Delsarte–Yudin and Cohn–Woo three-point bounds for 21 particles on the sphere S⁶ with the logarithmic repulsion −ln r

N = 21 classical particles lie on the unit sphere in ℝ⁷, and r is the chord between two. The energy E sums −ln r over all 210 pairs, and E₀ is its minimum.

Bounds are rounded outwards (lower ones down, upper ones up). The percentages that pairs and triples leave or close come from the printed bounds, and shares of the slack are rounded so that they add up.

With t = x·y = 1 − r²/2, a pair has f(t) = −½ ln(2 − 2t). The zonal polynomials of S⁶ are P₁ = t, P₂ = (7t² − 1)/6, P₃ = (3t³ − t)/2, P₄ = (33t⁴ − 18t² + 1)/16, … By the addition theorem, each structure factor S_k = 1 + (2/21) Σ_pairs P_k(t) is a sum of squares. For h = Σ c_k P_k,
E = 220.5 c₀ − 10.5 h(1) + Σ_pairs (f − h) + 10.5 Σ_(k≥1) c_k S_k,
so E₀ ≥ 220.5 c₀ − 10.5 h(1) if h ≤ f and c₁, c₂, … ≥ 0.

Where should h touch f? The uniform moments are ⟨t^j⟩ = 0, 1/7, 0, 1/21, … If S₁ to S_m vanished, a particle's 20 partners would have Σ t^j = 21⟨t^j⟩ − 1 = −1, 2, −1, 0, … up to j = m. Rule m, the Gauss or Radau quadrature for these sums, puts w partners at each root t of a polynomial. As f's derivatives are nonnegative, its Hermite interpolant there is an h ≤ f. Each has c_k ≥ 0, and proves E₀ ≥ 10.5 Σ w f. The last column is the rule's own 1 + Σ w P_(m+1)(t), which no real configuration can make negative. All entries are calculated from the unrounded t and w.
m | polynomial | t (w) | f(t) | lower bound | S_(m+1)
1 | 20t + 1 | −1/20 (20) | −0.3710 | −77.91 | −2.3
2 | (t + 1)(19t − 1) | −1 (1.95), 1/19 (18.05) | −0.6931, −0.3195 | −74.754 | −1.4
3 | 13t² + 6t − 1 | −0.592 (4.99), 0.130 (15.01) | −0.5789, −0.2769 | −73.978 | 1.3
At m = 4, the rule has a root outside (−1, 1). Rule 3 has S₅ = 1.9, S₆ = 0.64, S₇ = 0.58, S₈ = 1.2, S₉ = 1.1, and nothing negative up to k = 16, so by duality those degrees add nothing.

For an explicit h of degree 3, round the nodes to −0.6, −0.6, 0.1, 0.1 (doubled where h is tangent). Calculated unrounded and shown to 5 decimals, f's divided differences are
order 0: −0.58158, −0.58158, −0.29389, −0.29389
order 1: 0.3125, 0.41097, 0.55556
order 2: 0.14068, 0.20654
order 3: 0.0941
h = −0.58158 + 0.3125(t + 0.6) + 0.14068(t + 0.6)² + 0.0941(t + 0.6)²(t − 0.1)
= −0.34682 + 0.5039t + 0.24418t² + 0.0941t³
= −0.31194 + 0.53526 P₁ + 0.2093 P₂ + 0.06273 P₃.
Here f − h = (t + 0.6)²(t − 0.1)² f⁽⁴⁾(ξ)/24 ≥ 0, h(1) = 0.4954 and E₀ ≥ −73.99.

Could real particles follow rule 3? Call its shells A, B. The polynomials ℓ_a = Σ ℓ_ak P_k that are 1 on shell a and 0 on the others are 0.1802 − 1.3858 P₁, 0.8198 + 1.3858 P₁. Sums of their products would be uniform averages, so a pair in shell c, at t, would carry 21 Σ ℓ_ak ℓ_bk P_k(t)/n_k − ℓ_a(1)δ_bc − ℓ_b(1)δ_ac triangles with the other sides a and b, where n_k = 1, 7 counts harmonics. The table uses the unrounded t and ℓ.
ab on c | Gram determinant | count
AA on A | −0.464 | −0.315
AB on A | 0.374 | 4.305
BB on A | 0.596 | 10.705
AA on B | 0.374 | 1.431
AB on B | 0.596 | 3.559
BB on B | 0.954 | 10.451
The count is negative for AA on A. About one particle, each of its B partners would see others at azimuthal cosines −0.619 (×3.559), 0.115 (×10.451), so (from the unrounded values) their structure factors on S⁵ would start 0, 0, 0.28, 1.34, 1.83, 0.55.

For three distinct particles x, y, z let u = x·y, v = x·z, p = y·z − uv and q = (1 − u²)(1 − v²). The zonal polynomials of the azimuths about x become Q₀ = 1, Q₁ = p, Q₂ = (6p² − q)/5, Q₃ = (8p³ − 3pq)/5, Q₄ = (80p⁴ − 48p²q + 3q²)/35, Q₅ = (24p⁵ − 20p³q + 3pq²)/7, … Averaged over triples, M_k[i, j] = 19⟨u^i v^j Q_k⟩ + ⟨u^(i+j) (1 − u²)^k⟩ is positive semidefinite, by the same addition theorem, and the Gram determinant requires q ≥ p². A semidefinite program adds this up to total degree D, and interval arithmetic verifies its bound.
D | moments | nearest shells t (w) with w > 0.06, uncertified | lower bound | seconds
6 | 22 | −1 (0.1), −0.58 (4.8), −0.04 (1.7), 0.14 (13.4) | −73.955 | 0.1
8 | 40 | −0.66 (3.8), −0.13 (3), 0.11 (10.4), 0.27 (2.8) | −73.8909 | 0.1
10 | 66 | −0.67 (3.3), −0.54 (0.6), 7×10⁻⁵ (9.2), 0.22 (6.8) | −73.8882 | 0.3
12 | 101 | −0.72 (1.2), −0.62 (2.7), −0.09 (2.1), 0.03 (7.9), 0.23 (6.2) | −73.8854 | 1.8
14 | 146 | …, −0.65 (3.3), −0.35 (0.3), −0.02 (7.8), 0.17 (4.8), 0.25 (3.4) | −73.8841 | 10
16 | 203 | …, −0.49 (0.4), −0.08 (2.5), 0.03 (7.3), 0.23 (6.2), 0.34 (0.1) | −73.8835 | 30

The best of 1000 numerical descents has, numerically, 7 kinds of site, with t from −0.826 to 0.294. Its verified energy gives −73.8835 ≤ E₀ ≤ −73.8271. Random positions average −63.31, so the correlation energy (the amount that the upper bound saves) is 10.52. Pairs alone leave 1.4% of the correlation energy. Triples close 15.2% of that at D = 6, 57.7% at D = 8, 59.5% at D = 10, 61.4% at D = 12, 62.2% at D = 14 and 62.6% at D = 16, leaving 0.54%.

At D = 8 the gain over pairs (uncertified) falls to 67% without M₀, 26% without M₁ and 55% without M₂. It stays above 95% without any one of q ≥ p², M₃ and M₄. At D = 16, S₁ to S₅ are 0, 0.00060, 0.0015, 1.5, 1.6 in the relaxed optimum (where 0 means under 10⁻⁴) and 0, 0.0018, 0.046, 1.5, 1.3 in the trial. On the trial, the certificate's slack comes from penalized triangles (31%), M₂ (19%), M₄ (18%), M₃ (14%), M₀ (10%), M₁ (8%) and smaller terms (under 1%). No pair's slack can exceed the gap, so interval bounds on it show that a ground state has every r ≥ 0.22.